A particle in a convex heptagon

The vertices are A(0, 0), B(1, 0), C(7, 1), D(7, 2), E(6, 3), F(1, 3) and G(0, 2). Bound the lowest eigenvalue λ of the continuum −∇² with hard walls.

Bounds are rounded outwards (lower ones down, upper ones up), and mean energies are rounded up. Gaps and errors come from the printed bounds.

Each side has a linear function d that vanishes on it, and a point's distance from it is d/|∇d|.

side | function | length | value at (2, 3/2) | length/distance
AB | d₁ = y | 1 | 3/2 | 2/3
BC | d₂ = 6y + 1 − x | √37 | 8 | 37/8
CD | d₃ = 7 − x | 1 | 5 | 1/5
DE | d₄ = 9 − x − y | √2 | 11/2 | 4/11
EF | d₅ = 3 − y | 5 | 3/2 | 10/3
FG | d₆ = x + 2 − y | √2 | 5/2 | 4/5
GA | d₇ = x | 2 | 2 | 1

The area is S = 17, the perimeter P = 17.911, and the last column adds up to Q = 10.989. As d₂ + 5d₅ + d₆ = 18, the inradius is R ≤ 18/(√37 + 5 + √2) ≤ 1.441. With j = 2.4048255… the first zero of J₀, the classical inequalities for convex regions give:

name | inequality | bound
Hersch | λ ≥ (π/2R)² | 1.188
Makai | λ ≥ (πP/4S)² | 0.6847
Faber–Krahn | λ ≥ πj²/S | 1.068
Pólya–Szegő | λ ≤ j²Q/2S | 1.870
Pólya | λ ≤ (πP/2S)² | 2.739

Next, |∇ψ|² = (1/8)(∂xψ − 2∂yψ)² + (3/4)(∂xψ)² + (1/8)(∂xψ + 2∂yψ)². The longest chords in these directions are (18/13)×(1, −2) (between F and (31/13, 3/13)), 7×(1, 0) (between G and D) and (3/2)×(1, 2) (between B and (5/2, 3)). On a chord t×v, the squared derivative along v costs at least π²/t², so λ ≥ π²(169/2592 + 3/196 + 1/18) ≥ 1.342.

Barta's bound is the infimum of −∇²φ/φ for a positive φ. With φ = d₁^0.1 d₂^0.9 d₃^0.8 d₅ d₇ that ratio is

0.09/d₁² + 3.33/d₂² + 0.16/d₃² − 1.08/(d₁d₂) + 0.2/(d₁d₅) − 1.44/(d₂d₃) + 10.8/(d₂d₅) + 1.8/(d₂d₇) + 1.6/(d₃d₇).

Exact Bernstein coefficients on 16 triangles show it to be at least 1.22. At (1.9, 1.6), where d = (1.6, 8.7, 5.1, 5.5, 1.4, 2.3, 1.9), it is 1.225. This bound is at least as good as Hersch's.

Crouzeix–Raviart elements prove λ₂ ≥ 2.43, so Temple's bound is mean − variance/(2.43 − mean). The trial states are d₁d₂d₃d₄d₅d₆d₇ times a polynomial. The mean energy and variance below belong to the polynomial that is best for Temple, and Rayleigh's upper bound has its own.

degree | terms | mean | variance | Temple | Rayleigh | gap/Rayleigh | time
0 | 1 | 1.74324 | 1.1546 | 0.062 | 1.74324 | 96% | 6 ms
1 | 3 | 1.836 | 0.928 | 0.273 | 1.729 | 84% | 7 ms
2 | 6 | 1.8288 | 0.7249 | 0.623 | 1.701 | 63% | 9 ms
4 | 15 | 1.8591 | 0.4088 | 1.143 | 1.675 | 32% | 10 ms
6 | 28 | 1.861 | 0.270 | 1.386 | 1.669 | 17% | 20 ms
8 | 45 | 1.849 | 0.214 | 1.480 | 1.6667 | 11% | 40 ms

Lehmann–Goerisch with 821 quintic finite-element functions gives 1.664944 ≤ λ ≤ 1.664950. Measured from the latter, Temple's error at degree 8 is about 110 times Rayleigh's. At B, with 170.5°, ψ grows as r^1.06, but these polynomials as r².